Umbrella motion of 7H-adenine

Let x measure the pyramidal distortion at the N of NH₂ in 7H-adenine (SMILES Nc1ncnc2nc[nH]c12), as mass-weighted distance from planarity along a relaxed path, in units of 0.91 √u Å. In cm⁻¹, on the whole line,

H = −20.4 d²/dx² + V, V = −1910.6x² + 2215x⁴.

V was fitted to MP2/def2-TZVP energies for |x| ≤ 0.8 (rms error 6 cm⁻¹); the rounded numbers define H. Bound the lowest even and odd levels, E₀ and E₁, and their difference δ. All claims are about this model, not about experiment.

Bounds, including derived ones and any figure marked "at most", are rounded outwards (lower ones down, upper ones up). Widths, ratios and the percentage come from the printed numbers.

V has minima of −412.0 at x = ±0.657, with harmonic quantum 558.4. A tangent to V as a function of x² is an oscillator that lies under it:

V ≈ −423 + 25.31x² + 2215(x² − 0.437)².

Dropping the last term gives E₀ ≥ −401, from −423.0 + √(20.4·25.31). That falls short of the best upper bound below by 95% of the zero-point energy, 229.7. The tangent at x² = 0.48 gives E₁ ≥ −312, from −510.3 + 3√(20.4·215.8).

Bazley and Fox keep part of what was dropped: R² ≥ RPR for any projector P. For that take

V = −5670.4 + 5177.4x² + 2215(x² − 1.6)².

Its oscillator has states |n⟩ at −5670.4 + 324.991(2n + 1), and R = x² − 1.6 has ⟨n|R|n⟩ = 0.03139(2n + 1) − 1.6 and ⟨n + 2|R|n⟩ = 0.03139√((n + 1)(n + 2)). The rest of V is 2215R². With P on the first N states of a given parity, only finitely many levels move. For N = 1, R|0⟩ = −1.569|0⟩ + 0.04439|2⟩, so the even block is

[104.7, −154.2; −154.2, −4041.1],

with lowest eigenvalue at least −4047; the first unmoved even level is −2745. The smaller of the two bounds E₀, and is still below the tangent bound. Upper ends in the table are Ritz values in the same N + 1 states.

N | E₀ | E₁ | δ | width/final δ | time
1 | [−4047, −30] | [−3401, 50] | [−3371, 4097] | 180 | 10 ms
2 | [−2756, −115] | [−2116, −81] | [−2001, 2675] | 120 | 9 ms
4 | [−292, −180] | [−144.3, −141.2] | [35, 151] | 2.9 | 10 ms
6 | [−182.51, −182.32] | [−141.935, −141.845] | [40.38, 40.67] | 0.0072 | 10 ms
8 | [−182.33195, −182.33164] | [−141.85135, −141.85088] | [40.48029, 40.48107] | 1.9×10⁻⁵ | 10 ms
10 | [−182.33165487, −182.33165388] | [−141.8509124, −141.8509096] | [40.480741, 40.480746] | 1.2×10⁻⁷ | 20 ms

The two brackets separate at N = 4. At N = 4 the lower bound on E₀ is off by at most 110 and the upper one by at most 2.4. The last row also gives E₂ in [173.88560, 173.88561] and E₃ in [426.83764, 426.83767]. Since E₀ < V(0) = 0, the ground state of 7H-adenine dips at planarity; the higher eigenvalues of the last row's matrices show that exactly 2 levels lie below the barrier. E₃ − E₂ is 6.2 times δ. The semiclassical estimate 558.4·exp(−1.093)/√(eπ) = 64.1, with the barrier integral at the harmonic level, is 1.58 times δ.

With the same V and other masses, and R chosen afresh for each:

change | kinetic coefficient | N | E₀ | δ | lower end/40.480741
D for H on the N of NH₂ | 11.3 | 10 | [−225.265, −225.264] | [10.332, 10.333] | 0.255
T for H on the N of NH₂ | 8.13 | 10 | [−248.758, −248.757] | [3.8963, 3.8964] | 0.0963

Gaps and ratios use the printed bounds unless stated. Intermediate decimals and uncertified values are each rounded from full precision. The final bounds are the row N = 10, and the worked block is the row N = 1.